Glauber dynamics of the Ising antiferromagnet in a field on the breathing kagome lattice

Every site of the breathing kagome lattice (each site has 2 up-triangle bonds and 2 down-triangle bonds) has a spin + or −. A configuration's weight has a factor 9/10 per up-triangle bond with equal spins, 1/2 per down-triangle bond with equal spins and 5 per +. At rate 1 each site is redrawn given the rest. Bound the generator's least nonzero decay rate Δ, for all large periodic systems whose sides are multiples of 6 cells.

All bounds and ranges are rounded outwards (lower limits down, upper ones up). The percentage width comes from the printed bounds.

Dobrushin's bound. A one-site difference between two coupled copies heals at rate 1. It spreads to a neighbour no faster than its influence, the total variation by which it changes that neighbour's law. So Δ ≥ 1 − Σ influence. Throughout, outside neighbours are treated as independent, even if shared or adjacent, which only adds cases. A site's law, as one neighbour (the partner) changes, with one row for each value of its odds:
other neighbours | odds +:− without the partner | P(+) if the partner is +, − | influence (decimals rounded up)
up-triangle bond:
up-triangle +, down-triangle ++ | 9:8 | 81/161, 5/9 | 76/1449
up-triangle +, down-triangle +− | 9:2 | 81/101, 5/6 | 19/606
up-triangle +, down-triangle −− | 18:1 | 81/86, 20/21 | 19/1806
up-triangle −, down-triangle ++ | 25:18 | 5/9, 125/206 | 95/1854
up-triangle −, down-triangle +− | 50:9 | 5/6, 500/581 | 95/3486
up-triangle −, down-triangle −− | 200:9 | 20/21, 2000/2081 | 380/43701
down-triangle bond:
up-triangle ++, down-triangle + | 81:40 | 81/161, 81/101 | 0.2989
up-triangle ++, down-triangle − | 81:10 | 81/101, 81/86 | 1215/8686
up-triangle +−, down-triangle + | 5:2 | 5/9, 5/6 | 5/18
up-triangle +−, down-triangle − | 10:1 | 5/6, 20/21 | 5/42
up-triangle −−, down-triangle + | 250:81 | 125/206, 500/581 | 0.2538
up-triangle −−, down-triangle − | 1000:81 | 500/581, 2000/2081 | 0.1005
With the largest influences rounded up, 1 − (2·76/1449 + 2·0.2989) gives Δ ≥ 0.297.

Pairs. Minus the generator is a sum H of projectors hₓ = 1 − (conditional average over site x), which commute unless adjacent, so H² ≥ H + Σ{h,h′} over bonds. Also {h,h′} ≥ −c(h + h′), with c the two sites' maximal correlation given the rest. The largest distinct values:
bond | their odds without each other | joint weights | c²
up-triangle | 9:8, 9:8 | [[81,80], [80,64]] | 1216²/(161·144·161·144) = 5776/2099601
down-triangle | 81:40, 81:40 | [[6561,6480], [6480,1600]] | 0.0893
So the largest c on each bond equals the largest influence, and this gains nothing on Dobrushin.

The coefficient of h may depend on the other sites, which h leaves alone. An exact check shows {h,h′} + ah + a′h′ ≥ 0 with these a, listed by the site's odds without its partner, for partner +, −:
down-triangle bond: 81:40 → 0.26, 0.41; 250:81 → 0.23, 0.4; 1000:81 → 0.1, 0.28; 81:10 → 0.13, 0.29; 5:2 → 0.25, 0.41; 10:1 → 0.11, 0.28
up-triangle bond: 9:8 → 0.04, 0.08; 18:1 → 0.02, 0.02; 25:18 → 0.04, 0.08; 50:9 → 0.03, 0.05; 200:9 → 0.01, 0.02; 9:2 → 0.03, 0.06
Over its bonds, a site's a add up, for example, to 2·0.26 + 2·0.04 = 0.6 amid up-triangle ++, down-triangle ++; 0.41 + 0.13 + 2·0.03 = 0.6 amid up-triangle ++, down-triangle +−; 2·0.29 + 2·0.02 = 0.62 amid up-triangle ++, down-triangle −−; 2·0.25 + 0.08 + 0.04 = 0.62 amid up-triangle +−, down-triangle ++; 0.41 + 0.11 + 0.03 + 0.06 = 0.61 amid up-triangle +−, down-triangle +−; 2·0.23 + 2·0.08 = 0.62 amid up-triangle −−, down-triangle ++; 0.4 + 0.1 + 2·0.05 = 0.6 amid up-triangle −−, down-triangle +−. The largest possible sum is 0.62, so Δ ≥ 0.38.

Clusters. A semidefinite program shares the products in H² among the bonds and the connected sets of k sites, so that each set's Σb{h,h′} + Σah is ≥ 0 for every boundary. Then Δ ≥ 1 − Σa, summed over the sets that contain a site.
k | shapes | boundary cases | Δ ≥ (each a constant) | Δ ≥ (each a depends on the neighbours) | unknowns in the latter | seconds
2 | 2 | 42 | 0.297 | 0.412 | 24 | 0.05
3 | 3 | 206 | 0.668 | 0.684 | 87 | 0.6
4 | 4 | 786 | 0.670 | 0.686 | 168 | 14
Without the positive products of non-neighbours, k = 4 gives 0.684.

Upper bound. Δ ≤ ⟨H²⟩/⟨H⟩ for any test function. Take Σεₓuₓ, with u = 1, −1 on +, − and ε having phases in multiples of π/3 whose differences have mean cosine −1/2 on up-triangle bonds and −1/2 on down-triangle bonds (averaging over the pattern's symmetric images gives every such bond that mean). With dₓ = hₓuₓ, the ratio is 1 + 2Σ_bonds Re(ε*ε′)⟨dd′⟩/Σ_sites |ε|²⟨d²⟩. Each average lies between its extremes over all boundary conditions of a surrounding patch:
patch | ⟨d²⟩ | ⟨dd′⟩ up-triangle | ⟨dd′⟩ down-triangle | Δ ≤
7 sites (0.02 s) | 0.72 to 0.801 | 0.027 to 0.0333 | 0.175 to 0.213 | 0.748
10 sites (0.04 s) | 0.729 to 0.782 | 0.0276 to 0.032 | 0.177 to 0.209 | 0.739
14 sites (0.07 s) | 0.733 to 0.758 | 0.0279 to 0.0306 | 0.181 to 0.2 | 0.725
20 sites (2 s) | 0.74 to 0.754 | 0.0282 to 0.0297 | 0.185 to 0.192 | 0.718
Per cell, the last is 1 + (−3·0.0282 − 3·0.185)/(3·0.754). So 0.686 ≤ Δ ≤ 0.718, a width of 4.5% of the upper bound.